Levels of the one-dimensional well (2 + x − x²)e^(−x²), from integrals of the potential

On the whole line, H = −d²/dx² − g v(x), with v = (2 + x − x²)e^(−x²). Write its levels as −κ², with κ₁ > κ₂ > …. Bound κ₁ for g = 0.3, 1, 2.4, 4, 8 and 20, using only integrals of v and its derivatives. Relative errors are in brackets.

Bounds are rounded outwards (lower ones down, upper ones up). Percentages come from the printed numbers.

The Faddeev–Zakharov trace identities say that Σκ = I₁ + m₀, Σκ³ = I₃ − 3m₂, Σκ⁵ = I₅ + 5m₄ and Σκ⁷ = I₇ − 7m₆. The I are the Korteweg–de Vries integrals below, and mₙ = −∫₀^∞ kⁿ ln|t(k)| dk/π, where t is the transmission amplitude. Since |t| ≤ 1, the mₙ are moments of a positive measure, and dropping them gives bounds that alternate in direction.

Here v′ = (1 − 6x − 2x² + 2x³)e^(−x²) and v″ = (−6 − 6x + 18x² + 4x³ − 4x⁴)e^(−x²). Over the whole line, and enclosed in interval arithmetic,
∫v = 3√π/2 ≈ 2.658681
∫v² = 55√2 √π/32 ≈ 4.308267
∫v³ = 517√3 √π/216 ≈ 7.348054
∫v⁴ = 61497√π/8192 ≈ 13.30574
∫v′² = 99√2 √π/32 ≈ 7.754881
∫vv′² = 853√3 √π/324 ≈ 8.082386
∫v″² = 453√2 √π/32 ≈ 35.484457

I₁ = (1/4)∫gv ≈ 0.6646702g
I₃ = (3/16)∫g²v² ≈ 0.8078001g²
I₅ = (5/32)∫(g³v³ − g²v′²/2) ≈ 1.148133g³ − 0.6058501g²
I₇ = (35/256)∫(g⁴v⁴ − 2g³vv′² + g²v″²/5) ≈ 1.819144g⁴ − 2.210027g³ + 0.9702781g²

For g ≤ 2.4 there is exactly one level: I₁ > 0 requires one, a wall at x = 0.25 removes at most one, and a validated node count finds none on either side of it. So κ₁ lies above I₁ and I₅^(1/5) (if I₅ > 0), and below I₃^(1/3) and I₇^(1/7). Cauchy–Schwarz does better: m₂² ≤ m₀m₄ raises the lower bound, and m₄² ≤ m₂m₆ lowers the upper one. Errors are measured from the middle of the node count's interval.
- g = 0.3: the four integrals are about 0.199401, 0.0727020, −0.0235269 and 0.0423894. So κ₁ is above 0.199 (42%), and below 0.418 (22%) and 0.637 (86%). Cauchy–Schwarz leaves 0.264 (23%) to 0.376 (9.7%), and node counting gives 0.3428 < κ₁ < 0.3429.
- g = 1: the four integrals are about 0.664670, 0.807800, 0.542283 and 0.579395. So κ₁ is above 0.664 (26%) and 0.884 (2.1%), and below 0.932 (3.2%) and 0.925 (2.4%). Cauchy–Schwarz leaves 0.892 (1.2%) to 0.9074 (0.48%), and node counting gives 0.90308 < κ₁ < 0.90309.
- g = 2.4: the four integrals are about 1.59521, 4.65293, 12.3821 and 35.3922. So κ₁ is above 1.595 (3.9%) and 1.6540 (0.35%), and below 1.6695 (0.59%) and 1.6645 (0.29%). Cauchy–Schwarz leaves 1.6567 (0.18%) to 1.66033 (0.035%), and node counting gives 1.659754 < κ₁ < 1.659756.

With any number of levels, κ₁³ ≤ I₃, κ₁⁷ ≤ I₇ and κ₁² ≥ I₅/I₃. If κ₁³ has to exceed I₃/2, then κ₁⁵ + (I₃ − κ₁³)^(5/3) ≥ I₅ is stronger.
- g = 4: the four integrals are about 2.65868, 12.9248, 63.7869 and 339.784. So κ₁ is below 2.347 (2.1%) and 2.2994 (0.071%), and above 2.221 (3.3%) and 2.2895 (0.36%). As I₁ exceeds the best upper bound, there are at least two levels. Node counting gives 2.29777 < κ₁ < 2.29778, and numerically κ ≈ 2.298 and 0.7785, whose cubes make up 98% of I₃.
- g = 8: the four integrals are about 5.31736, 51.6992, 549.070 and 6381.78. So κ₁ is below 3.73 (7.1%) and 3.496 (0.40%), and above 3.25 (6.7%) and 3.470 (0.35%). As I₁ exceeds the best upper bound, there are at least two levels. Node counting gives 3.4820 < κ₁ < 3.4821, and numerically κ ≈ 3.482 and 2.079, whose cubes make up 99% of I₃.
- g = 20: the four integrals are about 13.2934, 323.120, 8942.72 and 273771. So κ₁ is below 6.87 (18%) and 5.99 (2.5%), and above 5.26 (10%). As I₁ exceeds twice the best upper bound, there are at least three levels. Node counting gives 5.844 < κ₁ < 5.845, and numerically κ ≈ 5.845, 4.517, 3.018 and 1.047, whose cubes make up 99% of I₃.